Ground-state bootstrap of coupled anharmonic modes

On the whole of ℝ², with ħ = 1, H = ½(p_x² + p_y²) + V and
  V = −0.5x² + 0.25x⁴ + 2y² + y⁴ + 0.5xy + 0.25xy³.
Bound the ground energy E₀ on both sides.

Bounds, including derived ones, are rounded outwards (lower ones down, upper ones up). Widths, growth factors and percentages come from the printed numbers, and keep two significant digits.

The ground state is invariant under (x, y) → (−x, −y). The partial derivatives of V are
  V_x = x³ + 0.25y³ − x + 0.5y
  V_y = 0.75xy² + 4y³ + 0.5x + 4y
Stationarity, ⟨[H, O]⟩ = 0, gives
  O = xp_x: ⟨p_x²⟩ = ⟨x⁴⟩ + 0.25⟨xy³⟩ − ⟨x²⟩ + 0.5⟨xy⟩
  O = yp_y: ⟨p_y²⟩ = 0.75⟨xy³⟩ + 4⟨y⁴⟩ + 0.5⟨xy⟩ + 4⟨y²⟩
  O = xp_y − yp_x: −⟨x³y⟩ + 0.75⟨x²y²⟩ + 4⟨xy³⟩ − 0.25⟨y⁴⟩ + 0.5⟨x²⟩ + 5⟨xy⟩ − 0.5⟨y²⟩ = 0
So E₀ = ⟨ε⟩, with ε = 0.75x⁴ + 0.75xy³ + 3y⁴ − x² + xy + 4y².

Every state has ⟨O†O⟩ ≥ 0, and the ground state also has ⟨O†[H, O]⟩ ≥ 0, as O cannot lower its energy. For O = ∂_x + W, with a polynomial W, these are ⟨P⟩ ≥ 0 and ⟨N⟩ ≥ 0, where
  P = xV_x + W² − W_x, N = ½V_xx − 2WV_x + 0.5|∇W|², and likewise in the other variables.

From below:
  O = ∂_x + 0.4x + 0.2y: P₁ = x⁴ + 0.25xy³ − 0.84x² + 0.66xy + 0.04y² − 0.4
  O = ∂_y + 0.2x + 2.2y: P₂ = 0.75xy³ + 4y⁴ + 0.04x² + 1.38xy + 8.84y² − 2.2
  ε − 0.5P₁ − 0.5P₂ = 0.25x⁴ + 0.25xy³ + y⁴ − 0.6x² − 0.02xy − 0.44y² + 1.3
This equals 0.85 + vᵀGv, where the positive pivots of G's Gaussian elimination show that it is a sum of squares:
  v = (y², xy, x², 1), G = [1, 0.125, −0.03, −0.22; 0.125, 0.06, 0, −0.01; −0.03, 0, 0.25, −0.3; −0.22, −0.01, −0.3, 0.45], pivots ≈ 1.0, 0.044, 0.25, 0.013
Hence E₀ ≥ 0.85.

From above:
  O = ∂_x + 2x + 0.04y: N₃ = −4x⁴ − 0.08x³y − xy³ − 0.02y⁴ + 5.5x² − 1.92xy − 0.04y² + 1.5008
  O = ∂_y + 0.04x + 2.7y: N₄ = −0.06x²y² − 4.37xy³ − 21.6y⁴ − 0.04x² − 2.27xy − 15.6y² + 5.6458
  −ε − 0.2N₃ − 0.2N₄ = 0.05x⁴ + 0.016x³y + 0.012x²y² + 0.324xy³ + 1.324y⁴ − 0.092x² − 0.162xy − 0.872y² − 1.42932
This equals −1.65 + vᵀGv:
  v = (y², xy, x², 1), G = [1.324, 0.162, −0.02, −0.436; 0.162, 0.052, 0.008, −0.081; −0.02, 0.008, 0.05, −0.046; −0.436, −0.081, −0.046, 0.22068], pivots ≈ 1.3, 0.032, 0.046, 0.012
Hence E₀ ≤ 1.65.

Give weight 1 to x and y and weight 2 to each momentum. Both conditions, for all O up to a total weight, and stationarity, for products of two such O, form a semidefinite program in the moments. Its least and greatest ⟨H⟩ bound E₀, and its duals are checked exactly. The width between the bounds is relative to the zero-point energy, E₀ − min V ≈ 1.55.

constraints | free moments | lower | upper | width | seconds
⟨V⟩ with position moments only | 8 | −0.2826 | none | — | 0.01
weight 2, without ⟨O†[H, O]⟩ ≥ 0 | 7 | 0.88 | none | — | 0.01
weight 2 (8 operators) | 7 | 0.88 | 1.58 | 0.45 | 0.03
weight 3 (16 operators) | 15 | 1.2632 | 1.357 | 0.061 | 0.04
weight 4 (30 operators) | 24 | 1.271540 | 1.2766 | 0.0033 | 0.1
weight 5 (50 operators) | 39 | 1.27160233 | 1.271623 | 1.3×10⁻⁵ | 0.4
weight 6 (80 operators) | 55 | 1.27160274 | 1.27160283 | 5.8×10⁻⁸ | 2

Trial states give E₀ ≤ 1.290 (Hartree product) and E₀ ≤ 1.27160276 (44 oscillator states a variable). The bootstrap's upper bound passes the first at weight 4.

With constraints left out at weight 4, each bound's distance from the opposite end of the best interval, [1.27160274, 1.27160276], grows by the factor in brackets:

restriction | lower | upper
momenta appear in no product | 1.259 (×200) | 1.58 (×62)
no product of two momenta | 1.27098 (×9.9) | 1.2776 (×1.2)
⟨O†[H, O]⟩ ≥ 0 only to weight 3, stationarity kept | 1.2632 (×130) | 1.357 (×17)
⟨O†O⟩ only to weight 3 | 1.2632 (×130) | 1.328 (×11)
no O of weight 4 acts on y | 1.27119 (×6.6) | 1.302 (×6.1)

The same constraints bound other means. The further columns are uncertified.

mean of | certified at weight 4 | a loose optimum at weight 2, without ⟨O†[H, O]⟩ ≥ 0 | Hartree product state
x² | [0.673, 0.691] | 1.234 | 0.67
y² | [0.20506, 0.20530] | 0.24 | 0.20
xy | [−0.0556, −0.0538] | −0.12 | 0 within 10⁻⁴
x⁴ | [1.126, 1.151] | 1.522 | 1.09
p_x² | [0.4171, 0.4255] | 0.21 | 0.42

The loose optimum has ⟨x⁴⟩/⟨x²⟩² = 1.00, as if |x| took a single value, while the true ratio is in [2.35, 2.55]. The covariance of x and y is in [−0.0556, −0.0538], so they are anticorrelated. A Gaussian with variances 0.58 and 0.2 gives E₀ ≤ 1.3229, above the best upper bound by 3.3% of the zero-point energy.